A donor in a parabolic wire

The confinement has ω_x = 2 and ω_y = 2. In effective atomic units and without spin, H = ½p² + 2x² + 2y² − 1/r. Enclose E, the lowest level with L_z = m = 0 and even parity under z → −z, in the 3D continuum.

Bounds, including intermediate ones, are rounded outwards (lower ones down, upper ones up). Gaps and percentages come from the printed numbers.

Expanded, H = H₀ − 1/r with H₀ = ½p² + 2ρ², where ρ² = x² + y². Its transverse frequency is 2. Its spectrum in the sector starts at E₀ = 2.

Dropping the harmonic terms leaves the Coulomb level n = 1, so E ≥ −1/2. Giving 0.285p² to the attraction puts its level n = 1 at −0.5/0.57. Then H₀ − 0.285p² starts at 2·√0.43 ≥ 1.311. Together, E ≥ 0.433. From above, the trial function e^(−λr) with nℓ = 1s has ⟨H⟩ = 0.5λ² − λ + 4/λ², and λ = 2 gives E ≤ 1.

To prove E ≥ ε, show that H − ε has no negative eigenvalue. For a share t of the kinetic energy, write H − ε = [t(p² + λ²)/2 − 1/r] + W. The bracket is diagonal in the Sturmians, which are Coulomb functions with the common exponent λ and ⟨1/r⟩ = 1. Its entries are tλn − 1, with n = radial nodes + ℓ + 1, so only the first few are negative. If W ≥ 0, then W ≥ WP(PWP)⁻¹PW for any projector P (Aronszajn), and with P on a few Sturmians that leaves a finite matrix. For one function φ, with w = ⟨s, Wφ⟩ on each Sturmian s, the determinant changes sign, so that one negative eigenvalue is lifted, if ⟨φ, Wφ⟩ + Σw²/(tλn − 1) < 0. Sturmians left out of a table have w = 0.

Take t = 0.33, λ = 2.5 and ε = 0.6. Then H₀ − 0.165p² starts at 2·√0.67 ≥ 1.6370. That is at least ε + tλ²/2 = 1.63125, so W ≥ 0. For the single Sturmian φ with nℓ = 1s,
  Wφ = [1.675/r − 3.725 + 2ρ²]φ.
The table has each operator's element between s and φ at λ = 1. By scaling, w is their sum with the weights −3.725/2.5 = −1.49 and 2/2.5³ = 0.128, plus 1.675 for s = φ.
s (nℓ) | overlap | ρ² | w | tλn − 1 | w²/(tλn − 1)
1s | 1 | 2 | 0.4410 | −0.175 | −1.111
2s | −√2/2 | −3√2 | 0.5105 | 0.65 | 0.4009
3s | 0 | 2√3 | 0.4434 | 1.475 | 0.1333
3d | 0 | −√6 | −0.3135 | 1.475 | 0.06663
4s | 0 | −1 | −0.1280 | 2.3 | 0.007123
4d | 0 | 1 | 0.1280 | 2.3 | 0.007123
The last column and ⟨φ, Wφ⟩ = 0.4410 add up to −0.055 < 0. That lifts the bracket's only negative entry, so E ≥ 0.6.

A mixture φ = Σ c·s does better, at t = 0.31, λ = 2.5 and ε = 0.68. Then H₀ − 0.155p² starts at 2·√0.69 ≥ 1.6613. That covers ε + tλ²/2 = 1.64875. With ⟨X⟩ for ⟨s, Xφ⟩ at λ = 2.5,
  w = ⟨s, Wφ⟩ = 1.725·n·c − 3.805⟨1⟩ + 2⟨ρ²⟩.
s (nℓ) | c | ⟨1⟩ | ⟨ρ²⟩ | w | tλn − 1 | w²/(tλn − 1)
1s | 20 | 9.1314 | 3.2676 | 6.290 | −0.225 | −175.8
2s | −4 | −8.367 | −7.206 | 3.624 | 0.55 | 23.88
3s | −1 | 0.75959 | 5.6015 | 3.138 | 1.325 | 7.432
3d | 1 | 1.200 | −3.167 | −5.725 | 1.325 | 24.74
4s | 0 | 0.6928 | −0.3181 | −3.272 | 2.1 | 5.098
4d | 0 | −0.4899 | 0.2218 | 2.308 | 2.1 | 2.537
5s | 0 | 0 | −1.524 | −3.048 | 2.875 | 3.231
5d | 0 | 0 | 1.405 | 2.810 | 2.875 | 2.746
5g | 0 | 0 | −1.124 | −2.248 | 2.875 | 1.758
6s | 0 | 0 | 0.5165 | 1.033 | 3.65 | 0.29
6d | 0 | 0 | −0.5097 | −1.019 | 3.65 | 0.28
6g | 0 | 0 | 0.3555 | 0.7110 | 3.65 | 0.14
Here Σ cw = 102.4 and the last column sums to −103.7. Their total is negative, so E ≥ 0.68.

Now P takes all Sturmians with n ≤ N. The upper bound is Rayleigh–Ritz's in the same shells, with its own λ, and both are checked in interval arithmetic.
N | functions | λ | t | lower | upper | gap/binding | seconds, given λ
1 | 1 | 2.3 | 0.366 | 0.623 | 1.00 | 0.29 | 0.03
2 | 2 | 3.5 | 0.19 | 0.636 | 0.86 | 0.17 | 0.02
3 | 4 | 2.6 | 0.29 | 0.689 | 0.748 | 0.046 | 0.02
5 | 9 | 3 | 0.23 | 0.7127 | 0.7229 | 0.0080 | 0.008
7 | 16 | 3 | 0.23 | 0.7181 | 0.71968 | 0.0012 | 0.02
10 | 30 | 3 | 0.23 | 0.719108 | 0.719269 | 1.3e-4 | 0.02
14 | 56 | 4 | 0.141 | 0.7191948 | 0.7192047 | 7.7e-6 | 0.04
20 | 110 | 4 | 0.14 | 0.71920186 | 0.71920202 | 1.2e-7 | 0.05
The binding energy obeys 1.28079798 ≤ E₀ − E ≤ 1.28079814, and relative gaps use its lower end. The earlier lower bounds fall short of the best upper one by 95.2% (free atom), 22% (shared kinetic energy), 9.3% (one-function projection) and 3.1% (mixture).

Keeping only the lowest angular momenta, at N = 10 and the same λ, with t searched afresh:
max ℓ | its weight in ψ at N = 20 (uncertified) | lower | upper
0 | 0.95467 | 0.682 | 0.83
2 | 0.04176 | 0.7133 | 0.732
4 | 0.00318 | 0.7181 | 0.7212
6 | 3.3e-4 | 0.71894 | 0.71955

The best Ritz function's moments (uncertified), with the first trial's in brackets, are ⟨1/r⟩ ≈ 1.71 (2.00), ⟨ρ²⟩ ≈ 0.393 (0.500) and ⟨z²⟩ ≈ 0.456 (0.250).

Other levels, bounded the same way:
sector | level | lower | upper | level − E ≥ | ≤
m = 0, odd in z | 1 | 1.6642 | 1.6644 | 0.9449 | 0.9452
m = 1, even in z | 1 | 3.2121 | 3.2122 | 2.4928 | 2.4930
m = 1, odd in z | 1 | 3.7141 | 3.7143 | 2.9948 | 2.9951

The sector's lowest level of H + gρ² is concave in g, and its slope is the mean ⟨ρ²⟩. So the chords between lower bounds at ±g and E ≤ 0.71920202 enclose that mean.
g | lower at g | lower at −g | mean ≥ | ≤
0.6 | 0.94203061 | 0.46615455 | 0.371 | 0.422
0.06 | 0.74264415 | 0.69546451 | 0.3907 | 0.3957
0.006 | 0.72155917 | 0.71684160 | 0.39285 | 0.39341